Weighted clusters for the transverse-field Ising ferromagnet on a partly bond-decorated Union Jack lattice, J = (−1, −1), h = 3

Spins 1/2 with Pauli matrices X, Y, Z sit on the infinite Union Jack lattice with an extra site on each bond of one kind. Its 2D cell has four sites (A, B, C1, C2), and C1(0,1) is C1 shifted by (0,1) cells. Each cell's eight bonds form two symmetry classes:
class 1, J₁ = −1: A–C1, A–C1(0,1), A–C2, A–C2(−1,0) (making a connected net)
class 2, J₂ = −1: A–B, A–B(−1,0), A–B(0,−1), A–B(−1,−1) (original bonds, making a connected net)
H = Σ J ZᵢZⱼ − h Σ Xᵢ counts each bond once, with h = 3. Bound the ground-state energy per site, e.

Bounds are rounded outwards (lower ones down, upper ones up), and a tiny safety margin can shift even round values. Gaps and percentages come from the printed numbers.

Let z₁, z₂ be the means of ⟨ZZ⟩ over each class and x(A), x(B), x(C) those of ⟨X⟩ over each letter's sites. Then e = −z₁ − z₂ − 0.75 x(A) − 0.75 x(B) − 1.5 x(C). A site's X term anticommutes with its half of its bonds, of norm 4 at an A site, 2 at a B site and 1 at a C site. Their squares add, so e ≥ −(1/4)√(3² + 4²) − (1/4)√(3² + 2²) − (1/2)√(3² + 1²) ≥ −3.7326.

Any state bounds e from above. These repeat a unit along the given cell vectors, perhaps with commuting or disjoint gates on top, so that interval arithmetic can evaluate them on the infinite lattice.
optimized unit | repeated by | e ≤
four unentangled spins | (1,0) (0,1) | −3.2528
four spins with 8 commuting gates exp(−iθSᶻSᶻ), one a bond, in local axes | (1,0) (0,1) | −3.2738
one 16-site cluster | (2,0) (1,−2) | −3.2680
one 16-site cluster joined by three 4-site gates | (2,0) (1,−2) | −3.2751

For Anderson's cluster bound, spread one cell's total couplings, −4 for z₁, −4 for z₂, −3 for x(A), −3 for x(B) and −6 for x(C), over the matching terms in a cluster, to make an operator W. Averaged over its symmetry copies, ⟨W⟩ = 4e in the ground state, so e ≥ λ/4 for its lowest eigenvalue λ. The weights can be tuned, and other terms added with weights that cancel over equivalent places, since neither changes that average. These are five of 38 clusters tried with tuned weights, each the best trade-off of bound and simplicity in its size range, except IV, picked as a weaker contrast:
I, a square with two of its 13 neighbours: A, B, A(1,0), C2, A(0,1), A(1,1)
II, a class-2 bond with six of its ten neighbours: A, B, A(1,1), B(−1,−1), C2, C1(0,1), A(1,0), A(0,1)
III, a class-1 bond with seven of its eight neighbours and two further sites: A, C1, A(0,−1), B(0,−1), B(−1,−1), C2, C2(−1,0), B, B(−1,0), A(1,0), A(−1,0)
IV, a class-2 square with five of its 15 neighbours and two further sites: A, B, A(1,0), B(0,−1), C2, A(0,1), A(0,−1), A(1,1), A(1,−1), B(0,1), B(0,−2)
V, A with its eight neighbours and four further sites: A, C1, C2, C1(0,1), C2(−1,0), B, B(−1,0), B(0,−1), B(−1,−1), A(1,0), A(−1,0), A(0,1), A(0,−1)

The table has certified lower bounds on e, with the number of free weights in brackets. The gap is from a row's best bound to the best trial state's energy, relative to that energy's magnitude, 3.2751.
cluster | sites | bonds by class | equal weights | tuned weights | added pair terms | added three-site terms | gap | seconds
I | 6 | 2+4 | −3.3709 | −3.3539 (2) | −3.3425 (10) | −3.3420 (33) | 2.0% | 0.2
II | 8 | 4+5 | −3.3991 | −3.3298 (7) | −3.3229 (24) | −3.3226 (86) | 1.5% | 1
III | 11 | 6+10 | −3.3450 | −3.3053 (11) | −3.3020 (55) | not run | 0.82% | 4
IV | 11 | 2+12 | −3.3853 | −3.3268 (4) | −3.3119 (20) | −3.3110 (90) | 1.1% | 22
V | 13 | 8+12 | −3.3350 | −3.2954 (3) | −3.2942 (7) | not run | 0.58% | 6
On V, tuned weights close 66% of the gap from −3.3350 and added pair terms 2.0%.

Number the sites of III from 1 to 11. Each row's terms share its weight evenly.
for | terms | equal weight | mean in a ground state of that W | tuned weight
z₁ | 1–2 | −2/3 | 0.402 | −0.9
z₁ | 1–6, 1–7 | −4/3 | 0.396 | −1.9
z₁ | 2–3 | −2/3 | 0.383 | −0.4
z₁ | 6–10, 7–11 | −4/3 | 0.375 | −0.8
z₂ | 1–4, 1–5 | −0.8 | 0.592 | −1.8
z₂ | 1–8, 1–9 | −0.8 | 0.503 | −1.4
z₂ | 3–4, 3–5 | −0.8 | 0.506 | −0.4
z₂ | 4–10, 5–11 | −0.8 | 0.492 | −0.3
z₂ | 8–10, 9–11 | −0.8 | 0.450 | −0.1
x(A) | 1 | −0.75 | 0.537 | −2.5
x(A) | 3 | −0.75 | 0.748 | −0.2
x(A) | 10, 11 | −1.5 | 0.765 | −0.3
x(B) | 4, 5 | −1.5 | 0.730 | −1.9
x(B) | 8, 9 | −1.5 | 0.823 | −1.1
x(C) | 2 | −2 | 0.891 | −2
x(C) | 6, 7 | −4 | 0.893 | −4
Equal weights let x(A) be 0.537 on site 1 but 0.765 on the equivalent site 10. Tuning gives these two terms the weights −2.5 and −0.15, and both means become 0.655 in a mixture of the tuned W's lowest states. With these rounded weights, interval Cholesky factorization proves W ≥ −13.2227, so e ≥ −3.3057. The table's −3.3053 comes from a separate certificate, with the weights tuned to seven decimals.

That optimum still tells apart operators that the lattice makes equivalent. Added terms equalize the set below, the best of up to four tried, using four of the 44 further free weights.
added terms | mean beforehand | weight
Y₁Y₄, Y₁Y₅ | −0.118 | −0.54
Y₁Y₈, Y₁Y₉ | −0.111 | 0.14
Y₃Y₄, Y₃Y₅ | −0.102 | 0.22
Y₄Y₁₀, Y₅Y₁₁ | −0.102 | 0.01
Y₈Y₁₀, Y₉Y₁₁ | −0.099 | 0.17
The 16 earlier weights are now −0.94, −1.94, −0.37, −0.75, −2.71, −0.99, −0.1, −0.49, 0.29, −2.75, −0.09, −0.16, −2.58, −0.42, −1.96, −4.04. With this rounding, W ≥ −13.2169, so e ≥ −3.3043, a gain of 0.0014. The table's −3.3020 comes from a separate certificate, with all 55 free weights tuned to seven decimals.

The best lower bound is the table's entry for V with added pair terms, whose certificate isn't printed. So −3.2942 ≤ e ≤ −3.2751, which is 0.0223 to 0.0414 below the unentangled state's −3.2528. Quantum Monte Carlo on 1024 sites at temperature 1/10 gives an uncertified −3.2769 ± 0.0010.
uncertified mean | optimum of cluster V | best trial state | difference × coefficient in e
z₁ | 0.3755 | 0.4096 | −0.0341
z₂ | 0.5360 | 0.5954 | −0.0594
x(A) | 0.6377 | 0.5720 | 0.0493
x(B) | 0.7469 | 0.6919 | 0.0413
x(C) | 0.8961 | 0.8815 | 0.0219
The last column adds up to 0.0190, which differs from cluster V's gap of 0.0191 owing to rounding.

Retuning cluster III, without added terms, at other values of h gives these bounds, beside some of its uncertified means:
h | e ≥ | x(A) | x(B) | x(C)
0 | −2.0001 | 0.00 | 0.00 | 0.00
1 | −2.1660 | 0.14 | 0.25 | 0.45
2 | −2.6169 | 0.34 | 0.48 | 0.73
4 | −4.1831 | 0.87 | 0.92 | 0.96
5 | −5.1330 | 0.93 | 0.96 | 0.98
7 | −7.0882 | 0.97 | 0.99 | 0.99
Used as a trial state at another h, the original ground state has energy e + (−0.25 x(A) − 0.25 x(B) − 0.5 x(C))(h − 3), which can't be below that row's bound. Since e ≤ −3.2751, h = 4 gives 0.25 x(A) + 0.25 x(B) + 0.5 x(C) ≤ (−4.1831 + 3.2751)/(−1) ≤ 0.908 and h = 2 gives 0.25 x(A) + 0.25 x(B) + 0.5 x(C) ≥ (−2.6169 + 3.2751)/1 ≥ 0.658.